Lehmann's bounds on two ¹A₁ levels of LiHeH₂⁵⁺ (T shape, R = 1.25 bohr)

Two electrons move in the continuum around fixed nuclei: H(1), H(2) and He are each a distance R from Li, with H(1) and H(2) opposite and He at right angles to them, where R = 1.25. In atomic units Ĥ = h₁ + h₂ + 1/r₁₂, with h = −∇²/2 − 3/r_Li − 1/r_H(1) − 1/r_H(2) − 2/r_He. Energies omit the nuclear repulsion, 2·3/1.25 + 6/1.25 + 2·2/1.7678 + 1/2.5 ≈ 12.263. The point group is C2v, with Li at (0, 0, −0.36), H(1) at (0, 1.25, −0.36), H(2) at (0, −1.25, −0.36) and He at (0, 0, 0.89). In the sector ¹A₁ (totally symmetric), the levels are E₀ ≤ E₁ ≤ …, with each multiplet counted once. Enclose the lowest few together.

Energy bounds are rounded outwards (lower ones and ρ down, upper ones up), and certified gaps are rounded up. The height above E₀ and its percentage come from the printed bounds.

The states of h below −1.09 are counted by the eigenvalues above 1 of its Birman–Schwinger kernel. Expanding that in 2024 Sturmians, with a bound on the rest, shows that eigenvalue number 31 is at most 0.98, so there are only 30: 13×a₁ + 7×b₂ + 7×b₁ + 3×a₂. Gaussian orbitals |i⟩ approximate those, and 4×a₁ + 2×b₂ + 2×b₁ + a₂ more allow for correlation. Bounds on their residuals prove h ≥ Σ eᵢ|i⟩⟨i| − 1.09(1 − P), where P projects on all 39. These are the main ones used below, with their radius about the centre of charge, their mean inverse distance from each kind of centre (which shows where they sit) and their e:

orbital | √⟨r²⟩ | ⟨1/r_Li⟩ | ⟨1/r_H(1)⟩ | ⟨1/r_He⟩ | e
1a₁ | 0.652 | 2.92 | 0.80 | 0.89 | −7.763
2a₁ | 1.07 | 1.08 | 0.60 | 2.11 | −5.229
3a₁ | 1.6 | 0.99 | 0.91 | 0.58 | −3.515
4a₁ | 1.6 | 0.87 | 0.67 | 0.81 | −2.889
5a₁ | 1.9 | 0.64 | 0.58 | 0.63 | −2.407
6a₁ | 2.3 | 0.60 | 0.44 | 0.74 | −2.360

Without repulsion a configuration has its bare energy, the sum of its e. A state with an electron outside P is only known to lie above −7.763 − 1.09 = −8.853, a ceiling on every bound from these orbitals. Bazley's projection restores part of the repulsion: by Cauchy–Schwarz, 1/r₁₂ is at least the operator that is (Q r₁₂ Q)⁻¹ on a set Q of configurations and 0 elsewhere, so that replacement lowers every level.

Alone in Q, a configuration is lifted by 1/⟨r₁₂⟩, which is less than its true ⟨1/r₁₂⟩, while the others stay at their bare energies. The lowest few are:

sector | configuration | bare | ⟨r₁₂⟩ | bare + 1/⟨r₁₂⟩ | ⟨1/r₁₂⟩
¹A₁ | (1a₁)² | −7.763 − 7.763 = −15.526 | 0.7522 | −14.20 | 1.82
¹A₁ | 1a₁ 2a₁ | −7.763 − 5.229 = −12.992 | 1.201 | −12.16 | 1.12
¹A₁ | 1a₁ 3a₁ | −7.763 − 3.515 = −11.278 | 1.524 | −10.62 | 0.913
¹A₁ | 1a₁ 4a₁ | −7.763 − 2.889 = −10.652 | 1.507 | −9.99 | 0.878
¹A₁ | (2a₁)² | −5.229 − 5.229 = −10.458 | 1.059 | −9.51 | 1.32
¹A₁ | 1a₁ 5a₁ | −7.763 − 2.407 = −10.170 | 1.873 | −9.64 | 0.639
¹A₁ | 1a₁ 6a₁ | −7.763 − 2.360 = −10.123 | 2.313 | −9.69 | 0.585

That projection supplies a ρ ≤ Eₙ. Take the lowest n Ritz functions ψ of K correlated Gaussians, with upper bounds λ and residuals r = (Ĥ − λ)ψ. If their matrix of (Ĥ − x)(Ĥ − ρ) has k negative eigenvalues, then at least k levels lie between x and ρ, so Eₙ₋ₖ > x. That is Lehmann's bound. Even with half its kinetic energy, h is certified to stay above −13.2. So with T the electrons' kinetic energy and any s > 0, Ĥ + c ≥ (T + s)/2 for c = 26.4 + s/2. Dividing the product by Ĥ + c gives a weighted bound, in which (ρ + c)μ takes the place of ‖r‖² when x is near λ, for a certified μ ≥ 2⟨r|(T + s)⁻¹|r⟩. For comparison, "one by one" estimates the gap from applying that to single functions from the top down, each taking as its ρ the better of the result for the level above and Bazley's bound on it.

¹A₁ has 17·18/2 (a₁⊗a₁) + 9·10/2 (b₂⊗b₂) + 9·10/2 (b₁⊗b₁) + 4·5/2 (a₂⊗a₂) = 253 configurations. With Q made from the lowest orbitals:

orbitals | size of Q | E₀ ≥ | E₁ ≥ | E₂ ≥
1 | 1 | −14.197 | −12.992 | −11.278
2 | 3 | −14.164 | −12.103 | −11.278
3 | 4 | −14.158 | −12.103 | −11.278
4 | 5 | −14.154 | −12.102 | −11.278
6 | 12 | −14.111 | −12.087 | −10.572
9 | 21 | −14.109 | −12.083 | −10.570
13 | 34 | −14.098 | −12.056 | −10.566
30 | 153 | −14.079 | −12.042 | −10.533
34 | 199 | −14.058 | −12.027 | −10.528
39 | 253 | −13.983 | −11.975 | −10.476

Take n = 2, ρ = −10.476, s = 5 and c = 28.9. In brackets is each Ritz value's gap to its weighted lower bound, with both rounded outwards:

K | λ₀ | λ₁ | seconds
8 | −13.792 (0.773) | −11.809 (2.121) | 0.6
16 | −13.847 (0.220) | −11.874 (0.802) | 1.2
32 | −13.861 (0.052) | −11.901 (0.152) | 2.7
64 | −13.8651 (0.0069) | −11.906 (0.024) | 7.3
128 | −13.86559 (0.00094) | −11.9070 (0.0033) | 22
256 | −13.865652 (0.000088) | −11.90717 (0.00036) | 92

At K = 256, the certified gaps compare with the estimates from the matrix's diagonal alone:

level | ‖r‖²/(ρ − λ) | unweighted gap | μ(ρ + c)/(ρ − λ) | weighted gap | one by one
E₀ | 0.566/3.389652 ≈ 0.17 | 0.17 | 1.59×10⁻⁵·18.424/3.389652 ≈ 8.6×10⁻⁵ | 0.000088 | 0.00014
E₁ | 0.631/1.43117 ≈ 0.44 | 0.45 | 2.66×10⁻⁵·18.424/1.43117 ≈ 0.00034 | 0.00036 | 0.00034

level | leading configurations (uncertified) | best enclosure | height above E₀
E₀ | (1a₁)² 95% | [−13.865740, −13.865652] | —
E₁ | 1a₁ 2a₁ 95% | [−11.90753, −11.90717] | [1.958122, 1.958570] (±0.011%)